Do 3pσ and 3dσ cross in NeH¹⁰⁺?

An electron in ℝ³ has H = −½Δ − 10/r_A − 1/r_B in atomic units, with A and B fixed R apart. In ξ = (r_A+r_B)/R and η = (r_B−r_A)/R, the level 3pσ has axial angular momentum m = 0, one node in ξ and one node in η, and 3dσ has m = 0, no node in ξ and 2 nodes in η (the names are those of the united atom). Are their energies E(R) ever equal?

Bounds are rounded outwards (lower ones down, upper ones up). The column "apart by at least" and the percentage come from the printed bounds.

3pσ starts from charge 11's 3p as −121/18 − (484/81)R². 2sσ and 3pσ never cross, so at large R they end at −25/2 (n = 2 on A) and −50/9 (n = 3 on A), 3pσ with parabolic numbers n₁ = 1, n₂ = 1. There it is about −50/9 − 1/R.
3dσ starts from charge 11's 3d as −121/18 − 0.8536R². 1sσ, 2pσ and 3dσ never cross, so at large R they end at −50 (n = 1 on A), −25/2 (n = 2 on A) and −50/9 (n = 3 on A), 3dσ with parabolic numbers n₁ = 0, n₂ = 2. There it is about −50/9 − 1/R − 9/(10R²).
These series put 3pσ lower at small R and 3dσ lower at large R.

With E = −2p²/R², 2r_Ar_B(H−E) is the sum of X = −∂(ξ²−1)∂ + p²(ξ²−1) − 11Rξ on ξ > 1 and Y = −∂(1−η²)∂ + p²(1−η²) − 9Rη on |η| < 1. 3pσ pairs X's second eigenvalue α with Y's second β, and 3dσ the lowest with the third. As α + β grows with p and vanishes at the level, a level is above a trial energy exactly when its α + β > 0 there. On Laguerre and Legendre series, X and Y are diagonal plus a sum of squares. Dropping the squares beyond a cut gives exact floors under α and β, and zeroing the coefficients beyond it gives ceilings.
At R = 0.3 and p = 0.555, 3pσ has α ≤ −2.62 and β ≤ 2.60, so α + β ≤ −0.02; 3dσ has α ≥ −6.29 and β ≥ 6.32, so α + β ≥ 0.03. So 3pσ < −2(0.555/0.3)² < 3dσ.
At R = 0.5 and p = 0.93, 3pσ has α ≥ −3.03 and β ≥ 3.19, so α + β ≥ 0.16; 3dσ has α ≤ −6.97 and β ≤ 6.91, so α + β ≤ −0.06. So 3dσ < −2(0.93/0.5)² < 3pσ.
Hence they cross between 0.3 and 0.5. At 0.5, cuts at N Laguerre and L Legendre terms give:
N | L | 3dσ | 3pσ | apart by at least | time
3 | 4 | [−7.64, −6.92] | [−6.89, −6.73] | 0.03 | 9 ms
3 | 6 | [−7.000, −6.997] | [−6.741, −6.740] | 0.256 | 9 ms

Bisecting [0.3, 0.5], with cuts that enclose each level to 1/30 of their difference before rounding:
R | 3pσ | 3dσ | lower | N, L (each the larger of the two levels')
0.4 | [−6.828, −6.827] | [−6.892, −6.891] | 3dσ | 3, 6
0.35 | [−6.861, −6.860] | [−6.848, −6.847] | 3pσ | 3, 6
0.38 | [−6.842, −6.841] | [−6.874, −6.872] | 3dσ | 3, 6
0.36 | [−6.85496, −6.85492] | [−6.85577, −6.85575] | 3dσ | 4, 7
0.355 | [−6.8580, −6.8577] | [−6.8517, −6.8516] | 3pσ | 3, 7
0.358 | [−6.8562, −6.8561] | [−6.8542, −6.8540] | 3pσ | 4, 7
0.359 | [−6.85554, −6.85552] | [−6.85493, −6.85492] | 3pσ | 4, 7
A crossing lies in [0.359, 0.36], a range of 0.28%. The product RE falls as R grows, by the virial theorem, so the energy there is between 0.36×(−6.855)/0.359 ≥ −6.875 and 0.359×(−6.8555)/0.36 ≤ −6.836, using long cuts for 3pσ's floor at 0.36 and its ceiling at 0.359.

There, uncertified, 3pσ has kinetic energy 6.64, ⟨ξ⟩ = 2.70 and ⟨η⟩ = −0.17 in its eigenfunctions of X and Y, and 3dσ has 7.15, 3.63 and −0.17, so the slopes differ by 0.51/0.359 ≈ 1.4. Both have m = 0, yet the non-crossing rule fails, because α is a further conserved quantity: about −2.78 for 3pσ and −6.46 for 3dσ.

Since RE falls, on a stretch [x, y] the difference 3pσ − 3dσ is at least (y × 3pσ's floor at y − x × 3dσ's ceiling at x)/y:
on [0.89, 1], (0.89×7.34 − 1×6.36)/1 ≥ 0.172;
on [0.803, 0.89], (0.803×7.3 − 0.89×6.43)/0.89 ≥ 0.156;
on [0.735, 0.803], (0.735×7.26 − 0.803×6.49)/0.803 ≥ 0.155;
on [0.681, 0.735], (0.681×7.2 − 0.735×6.54)/0.735 ≥ 0.131;
on [0.638, 0.681], (0.638×7.16 − 0.681×6.58)/0.681 ≥ 0.127;
on [0.603, 0.638], (0.603×7.12 − 0.638×6.62)/0.638 ≥ 0.109;
on [0.574, 0.603], (0.574×7.08 − 0.603×6.65)/0.603 ≥ 0.0895;
on [0.5, 0.513], (0.5×6.99 − 0.513×6.73)/0.513 ≥ 0.0828.
With 3 more such stretches, not shown, that excludes a crossing from 0.5 to 1.